Is there a complete gap above band 2 of a rectangular lattice with plane group pg?

An atom in the infinite continuum has H = −∇² + V with

V = −3 cos x + 2 sin x sin y + 1.5 sin 2y.

The coordinates are the phases bᵢ·r of the cell's reciprocal basis, so ∇² = ∂x² + 1.5∂y², with energies in units of ħ²b₁²/2m. Reciprocal vectors G = (h, j) have integer entries, and |G|² = h² + 1.5j². Bound Δ = min E₃(k) − max E₂(k), over the whole Brillouin zone of the primitive cell.

Bounds are rounded outwards (lower ones down, upper ones up), and squared distances are rounded up. Percentages and bounds on Δ come from the printed numbers, unless marked “before rounding” or “by slope”.

Term by term V ≥ −(3×1 + 2×1 + 1.5×1) = −6.5, and subdividing the cell proves V ≥ v = −4.85. Treated as separate oscillators (uncertified), the wells give Δ ≈ 2.5.

well at (in units of π) | per primitive cell | V | curvatures κ | quanta √(2κ) | lowest level
(0.15, 1.72) | 2 | −4.85 | 3.09, 10.2 | 2.49, 4.52 | −1.35

Symmetry and time reversal leave 1/4 of the zone, a quadrilateral with corners Γ = (0, 0), X = (1/2, 0), Y = (0, 1/2) and S = (1/2, 1/2), where |k|² ≤ 5/8. Plane waves up to a cutoff give upper bounds. On the rest H(k) ≥ d(G) = (|G| − |k|max)² − 4.85. If every d exceeds 0.3, subtracting Σ V|G⟩⟨G|V/(d − 0.3) over them (Schur) gives a lower matrix, whose levels below 0.3 are lower bounds at every k. Where a coarse search puts the edges, the two matrices give:

G² up to | waves | least d | E₂ at Γ | E₃ at X
4 | 11 | (√5.5 − 0.791)² − 4.85 ≈ −2.4 | ≤ −1.22, no lower bound | ≤ 0.09, no lower bound
9 | 23 | (√10 − 0.791)² − 4.85 ≈ 0.8 | [−3.89, −1.36] | [−1.76, −0.12]
17.5 | 51 | (√22 − 0.791)² − 4.85 ≈ 10.4 | [−1.4386, −1.4373] | [−0.18392, −0.18315]
38.5 | 103 | (√40 − 0.791)² − 4.85 ≈ 25.8 | [−1.43792, −1.43791] | [−0.18357, −0.18356]

With 103 waves, the symmetry points and corners show that Δ ≤ −0.18 + 1.44 = 1.26:

k | levels for V = 0 | lower bands, roughly | E₂ | E₃
Γ | 0, 1 (×2) | −2.2 | [−1.44, −1.43] | [−0.18, −0.17]
X | 1/4 (×2), 7/4 (×4) | −2.2 | [−1.44, −1.43] | [−0.19, −0.18]
Y | 3/8 (×2), 11/8 (×4) | −1.9 | [−1.91, −1.90] | [0.20, 0.21]
S | 5/8 (×4) | −1.9 | [−1.91, −1.90] | [0.18, 0.19]

In between, use that H(k) − |k|² is affine in k. Cut the domain into six cells and freeze the two lowest states of each centre. Their top Ritz value is at least E₂ and convex in k, so the corners prove E₂ ≤ −1.31:

corners | top Ritz value there
Γ, (0, 1/4), (1/4, 1/4) | −1.31, −1.58, −1.55
Γ, X, (1/4, 1/4) | −1.33, −1.33, −1.50
(0, 1/4), Y, (1/4, 1/4) | −1.58, −1.85, −1.56
(1/4, 1/4), Y, S | −1.57, −1.81, −1.81
(1/4, 1/4), X, (1/2, 1/4) | −1.55, −1.32, −1.58
(1/4, 1/4), (1/2, 1/4), S | −1.56, −1.58, −1.85

For E₃, cut the domain afresh, and in each cell add to the lower matrix a large multiple of the projector on the centre's two lowest states. That has rank two, so the least eigenvalue μ is still at most E₃. For any point c, μ − |k − c|² is concave in k, so its least value at the corners bounds the whole cell. With rounded entries this gives E₃ ≥ −0.30:

corners | μ there | c | squared distance to c | least difference
Γ, (0, 1/4), (1/4, 1/4) | −0.24, −0.07, −0.09 | (0.01, 0.01) | 0.01, 0.09, 0.15 | −0.25
Γ, X, (1/4, 1/4) | −0.22, −0.24, −0.11 | (0.27, 0) | 0.08, 0.06, 0.10 | −0.30
(0, 1/4), Y, (1/4, 1/4) | −0.06, 0.17, −0.09 | (0.18, 0.25) | 0.04, 0.13, 0.01 | −0.10
(1/4, 1/4), Y, S | −0.08, 0.13, 0.10 | (1/4, 1/4) | 0, 0.16, 0.16 | −0.08
(1/4, 1/4), X, (1/2, 1/4) | −0.09, −0.25, −0.09 | X | 0.16, 0, 0.10 | −0.25
(1/4, 1/4), (1/2, 1/4), S | −0.09, −0.08, 0.15 | (0.36, 0.25) | 0.02, 0.02, 0.12 | −0.11

Conversely, E₂ ≥ −1.4379186 at Γ and E₃ ≤ −0.1835629 at X, so Δ ≤ 1.2543557. The slack is the distance to that, as a share of its size. Now bisect the worst cell repeatedly, each half keeping its parent's bound if that is better. Here the corner values and distances aren't rounded. For comparison, the last column uses only that √(E + 4.85) has slope at most 1 in k, with at least as many cells.

cells | max E₂ ≤ | min E₃ ≥ | Δ ≥ | slack | time | Δ ≥, by slope
2 + 2 | −1.11 | −0.39 | 0.72 | 43% | 51 ms | −2.13
6 + 6 | −1.31 | −0.29 | 1.02 | 19% | 0.2 s | −0.87
24 + 24 | −1.419 | −0.190 | 1.229 | 2.0% | 0.9 s | 0.38
100 + 100 | −1.4369 | −0.1836 | 1.2533 | 0.084% | 3.6 s | 0.85
400 + 100 | −1.4379148 | −0.1835691 | 1.2543457 | 0.00080% | 6.4 s | 1.10

So 1.2543457 ≤ Δ ≤ 1.2543557, and the gap is complete. Before rounding, the cutoff's uncertainty in the two levels behind the upper bound makes up 69% of this interval. Discarding the cells whose bounds rule them out puts the maximum within 0.075 of Γ and the minimum within 0.051 of X, up to symmetry, so the gap is indirect. The oscillator estimate is about 2.0 times the gap.

The same proof at other depths gives:

V scaled by | max E₂ | min E₃ | Δ
0.25 | [0.79, 0.80] | [0.72, 0.73] | [−0.08, −0.06]
0.5 | [0.17, 0.18] | [0.64, 0.65] | [0.46, 0.48]
0.75 | [−0.60, −0.59] | [0.29, 0.30] | [0.88, 0.90]
1 | [−1.4379186, −1.4379148] | [−0.1835691, −0.1835629] | [1.2543457, 1.2543557]

The gap opens between 0.25 and 0.5 times this depth.